Contact forces on a line: energy bounds for AABB and AAABB with masses 2 : 3

Particles on a continuous line, at zero total momentum, have H = Σpᵢ²/2mᵢ − Σgᵢⱼ δ(xᵢ − xⱼ), with ħ = 1, masses m_A = 2 and m_B = 3, and couplings g_AA = 1, g_AB = 2 and g_BB = 0. Like particles are bosons. Bound the bottom E of the spectrum of AABB and AAABB, and test its stability.

Bounds given as decimals are rounded outwards (lower ones down, upper ones up), and decimal values of ε down. Percentages come from the printed numbers.

Pairs. If the kinetic energy is shared out as Σaᵢⱼpᵢⱼ², with pᵢⱼ conjugate to xᵢ − xⱼ, each attractive pair contributes at least −g²/4a. With μ the reduced mass, the naive a = 1/[2μ(N − 1)], for N particles, drops the pairs' overall motion, and Hall and Post's a = (mᵢ + mⱼ)/(2μΣm) does not. Their optimized version also mixes spectators' momenta into each pᵢⱼ (particles are numbered alphabetically). Percentages are gaps to the best upper bound, relative to its size.
For AABB, the attractive pairs AA and AB get a = (1/6, 5/36) and E ≥ −3/2 + 4 × (−36/5) = −303/10 (114%), or a = (1/5, 5/24) and E ≥ −5/4 + 4 × (−24/5) = −409/20 (44%). With p₁₂ = (p₁ − p₂)/2 and p₁₃ = (p₁ − p₃)/2 − (1/13)p₂ + (2/39)p₄, the shares can be a = (0.1350, 0.2741), rounded down, and E ≥ −16.45 (16%).
For AAABB, the attractive pairs AA and AB get a = (1/8, 5/48) and E ≥ 3 × (−2) + 6 × (−48/5) = −318/5 (134%), or a = (1/6, 25/144) and E ≥ 3 × (−3/2) + 6 × (−144/25) = −1953/50 (44%). With p₁₂ = (p₁ − p₂)/2 and p₁₄ = (p₁ − p₄)/2 − (7/74)(p₂ + p₃), the shares can be a = (0.12388, 0.22215), rounded down, and E ≥ −33.07 (22%).

Orderings. Cut space into the orderings of the particles, and split each contact's g into shares y and y′ for the two orderings that meet there. In one ordering, give the particles numbers u that step up by y from left to right. Completing the squares |∂ᵢΨ + 2mᵢuᵢΨ|², with Σmu shifted to 0, absorbs those shares and leaves the energy ε = −2[Σmu² − (Σmu)²/Σm], so E ≥ min ε. One choice is y = g/2. Another is Barta's, 2mᵢuᵢ = −∂ᵢ ln ψ for ψ = exp(−Σκᵢⱼ|xᵢ − xⱼ|) with κ = μg, and then ε is ψ's local energy. Mirror images are counted together.
For AABB, κ = 1 (AA), 12/5 (AB) and 0 (BB).
ordering | ε for y = g/2 | 2mu from ψ | its ε
AABB | −8 | −29/5, −19/5, 24/5, 24/5 | −197/10
ABAB | −124/5 | −29/5, 0, 1, 24/5 | −25/2
ABBA | −8 | −29/5, 0, 0, 29/5 | −841/50
BAAB | −77/4 | −24/5, −1, 1, 24/5 | −409/50
Halving is limited by ABAB, where u = (0, 1, 2, 3) and E ≥ −2[38 − 16²/10] = −124/5 (75%). Barta's choice is limited by AABB, and gives E ≥ −197/10 (39%).
For AAABB, κ = 1 (AA), 12/5 (AB) and 0 (BB).
ordering | ε for y = g/2 | 2mu from ψ | its ε
AAABB | −31/2 | −34/5, −24/5, −14/5, 36/5, 36/5 | −914/25
AABAB | −79/2 | −34/5, −24/5, 12/5, 2, 36/5 | −698/25
AABBA | −31/2 | −34/5, −24/5, 12/5, 12/5, 34/5 | −154/5
ABAAB | −289/8 | −34/5, −12/5, 0, 2, 36/5 | −554/25
ABABA | −44 | −34/5, −12/5, 0, 12/5, 34/5 | −626/25
BAAAB | −29 | −36/5, −2, 0, 2, 36/5 | −482/25
Halving is limited by ABABA, where u = (0, 1, 2, 3, 4) and E ≥ −2[70 − 24²/12] = −44 (62%). Barta's choice is limited by AAABB, and gives E ≥ −914/25 (35%).

Best shares. Maximizing min ε, with y + y′ ≥ g at each contact, is a convex problem, whose solution is rounded here. The last column compares its multipliers with the orderings' probabilities in the best one-term trial state, each rounded so that they add up to 1. For AABB:
ordering | y | ε | probability
AABB | 0.5, 1.45, 0 | −14.38 | 0.304 / 0.262
ABAB | 1.175, 0.55, 0.66 | −14.39 | 0.351 / 0.369
ABBA | 1.34, 0, 1.34 | −14.37 | 0.191 / 0.181
BAAB | 0.825, 0.5, 0.825 | −14.37 | 0.154 / 0.188
So E ≥ −14.39, and with six decimals in y, E ≥ −14.38 (1.3%, 0.06 s).
For AAABB:
ordering | y | ε | probability
AAABB | 0.5, 0.5, 1.554, 0 | −27.32 | 0.163 / 0.137
AABAB | 0.5, 1.278, 0.446, 0.699 | −27.31 | 0.199 / 0.196
AABBA | 0.5, 1.444, 0, 1.301 | −27.33 | 0.234 / 0.225
ABAAB | 1.048, 0.722, 0.5, 0.839 | −27.34 | 0.202 / 0.220
ABABA | 1.161, 0.556, 0.556, 1.161 | −27.30 | 0.123 / 0.126
BAAAB | 0.952, 0.5, 0.5, 0.952 | −27.30 | 0.079 / 0.096
So E ≥ −27.34, and with six decimals in y, E ≥ −27.32 (0.59%, 0.03 s).

Upper bounds. The state exp(−Σ c × gap between neighbours) is continuous if each rate c depends only on the two groups that the gap separates, and an ordering then has weight Π1/c, as does its mirror image.
For AABB, ψ has c = 29/5 (A|ABB), 24/5 (B|AAB), 48/5 (AA|BB) and 29/5 (AB|AB), and the weighted mean of its ε gives E ≤ −13.84. Rates (5.5, 5.4, 9, 6.4) give −14.10, and a sum of six such terms gives −14.19 (2.0 s).
For AAABB, ψ has c = 34/5 (A|AABB), 36/5 (B|AAAB), 58/5 (AA|ABB), 46/5 (AB|AAB) and 72/5 (BB|AAA), and the weighted mean of its ε gives E ≤ −26.81. Rates (6.7, 7.7, 11, 9.8, 14) give −27.04, and a sum of six such terms gives −27.16 (4.2 s).

Result. The same method bounds the fragments, whose energies are the break-up thresholds. For AABB, −14.38 ≤ E ≤ −14.19. The thresholds obey E(AAB) ≥ −6.65, E(ABB) ≥ −5.34, E(AB) + E(AB) ≥ −4.80 and E(BB) + E(AA) ≥ −0.50, so AABB is stable by at least 7.5. For AAABB, −27.32 ≤ E ≤ −27.16. The thresholds obey E(AABB) ≥ −14.38, E(AAAB) ≥ −13.23, E(AAB) + E(AB) ≥ −9.05 and E(ABB) + E(AA) ≥ −5.84, and the rest are no lower than the last, so AAABB is stable by at least 12.